How densely can fermions fill a Landau level with some angular momenta forbidden?

Fermions with four flavours occupy one Landau level of the infinite plane, with magnetic length 1, and m is a pair's relative angular momentum. We bound the greatest filling ν, in particles per flux quantum, at which (a) no pair has m = 1 or 2; (b) no pair has m = 1, 2 or 3; (c) no pair has m = 1, 2, 3 or 4.

Ceilings on ν are rounded up, and ratios come from the printed numbers.

The guiding centres Rⱼ have a structure factor s = ⟨|Σⱼ exp(ik·Rⱼ)|²⟩/N ≥ 0, averaged over angles and without the mean density's peak. Write x = k² and [f] = ∫s f exp(−x/2) dx. A particle has on average aₘ = 2ν − 2(−1)ᵐ + [Lₘ] ≥ 0 partners of relative angular momentum m, with Laguerre's Lₘ(x). Swapping a pair's flavours gives −(−1)ᵐ, so the SU(4) generators' structure factor, also nonnegative, has moments [Lₘ]′ = 15/2 − (5/4)aₘ for even m and −15/2 + (3/4)aₘ for odd m. A nonnegative function has a nonnegative moment, and adding amplitudes until only ν is left caps ν. Interval arithmetic proves each inequality for all x ≥ 0.

(a) a₁ = a₂ = 0. Laughlin's Π(zᵢ − zⱼ)³, in one flavour, reaches ν = 1/3.
W = 0.55L₀ + 0.2075L₁ + 0.2325L₂ = 0.99 − 0.6725x + 0.2325x²/2 ≥ 0
Y = 0.44L₀ + 0.15L₁ + 0.05L₂ = 0.64 − 0.25x + 0.05x²/2 ≥ 0

x | 0.5 | 1 | 2 | 2.9 | 5.2 | 7 | 10 | 15
W | 0.683 | 0.434 | 0.110 | 0.017 | 0.636 | 1.979 | 5.890 | 17.06
Y | 0.521 | 0.415 | 0.240 | 0.125 | 0.016 | 0.115 | 0.640 | 2.515

So 0 ≤ [W] + [Y]′ = 3.7 − 1.98ν, and ν ≤ 1.8687.

(b) a₁ = a₂ = a₃ = 0. Halperin's state, with powers 5 (like) and 4 (unlike), reaches ν = 4/17.
W = 0.4475L₀ + 0.22375L₁ + 0.191L₂ + 0.1L₃ + 0.0375L₄ − 0.001L₅ = 0.99875 − 1.05075x + 0.706x²/2 − 0.24x³/6 + 0.0325x⁴/24 + 0.001x⁵/120 ≥ 0
Y = 0.358L₀ + 0.195L₁ + 0.116L₂ + 0.052L₃ + 0.03L₄ = 0.751 − 0.703x + 0.452x²/2 − 0.172x³/6 + 0.03x⁴/24 ≥ 0

x | 0.5 | 1 | 2.3 | 2.8 | 4 | 8.8 | 11.2 | 15
W | 0.557 | 0.262 | 0.001 | 0.031 | 0.239 | 0.390 | 0.090 | 4.545
Y | 0.452 | 0.247 | 0.016 | 0.002 | 0.040 | 0.027 | 0.621 | 7.587

So 0 ≤ [W] + [Y]′ + 0.001a₅ = 2.634 − 1.9975ν, and ν ≤ 1.3187.

(c) a₁ = a₂ = a₃ = a₄ = 0. Laughlin's Π(zᵢ − zⱼ)⁵, in one flavour, reaches ν = 1/5.
W = 0.405L₀ + 0.20325L₁ + 0.193L₂ + 0.11L₃ + 0.08875L₄ = 1 − 1.27425x + 1.0555x²/2 − 0.465x³/6 + 0.08875x⁴/24 ≥ 0
Y = 0.324L₀ + 0.161L₁ + 0.08L₂ + 0.032L₃ + 0.011L₄ = 0.608 − 0.461x + 0.242x²/2 − 0.076x³/6 + 0.011x⁴/24 ≥ 0

x | 0.5 | 1 | 1.9 | 3.6 | 8.6 | 10.4 | 15
W | 0.485 | 0.180 | 0.001 | 0.258 | 0.007 | 0.913 | 26.27
Y | 0.406 | 0.256 | 0.088 | 0.003 | 0.043 | 0.015 | 1.371

So 0 ≤ [W] + [Y]′ = 2.412 − 2ν, and ν ≤ 1.2060.

Optimized ceilings on ν follow, first from the pair constraints up to a given m, and last with one group of them left out.

Constraints | (a) | (b) | (c) | Time
m ≤ 2 | 1.8281 | – | – | 0.03 s
m ≤ 3 | 1.8281 | 1.8281 | – | 0.03 s
m ≤ 4 | – | – | 1.2002 | 0.04 s
m ≤ 5 | 1.7654 | 1.3017 | 1.2002 | 0.05 s
m ≤ 7 | 1.7577 | 1.2349 | 1.1745 | 0.06 s
m ≤ 11 | 1.7496 | 1.2023 | 1.1671 | 0.1 s
m ≤ 15 | 1.7481 | 1.1882 | 1.1637 | 0.1 s
m ≤ 19 | 1.7472 | 1.1860 | 1.1542 | 0.2 s
m ≤ 18 without aₘ ≥ 0 | 1.7516 | 1.2057 | 1.1666 | –

So the greatest filling lies (a) between 1/3 and 1.7472, a ratio of 5.24; (b) between 4/17 and 1.1860, a ratio of 5.04; (c) between 1/5 and 1.1542, a ratio of 5.77. With pair constraints alone, the relaxations' optima begin with these uncertified amplitudes, where 0 means under 0.0005:

m | 0 | 1 | 2 | 3 | 4 | 5 | 6 | 7 | 8 | 9
(a) aₘ | 4.29 | 0 | 0 | 8.12 | 5.42 | 7.48 | 2.91 | 1.13 | 1.70 | 0
(b) aₘ | 3.58 | 0 | 0 | 0 | 2.93 | 9.50 | 2.71 | 3.94 | 0.65 | 3.21
(c) aₘ | 3.90 | 0 | 0 | 0 | 0 | 8.44 | 4.97 | 5.37 | 1.70 | 1.16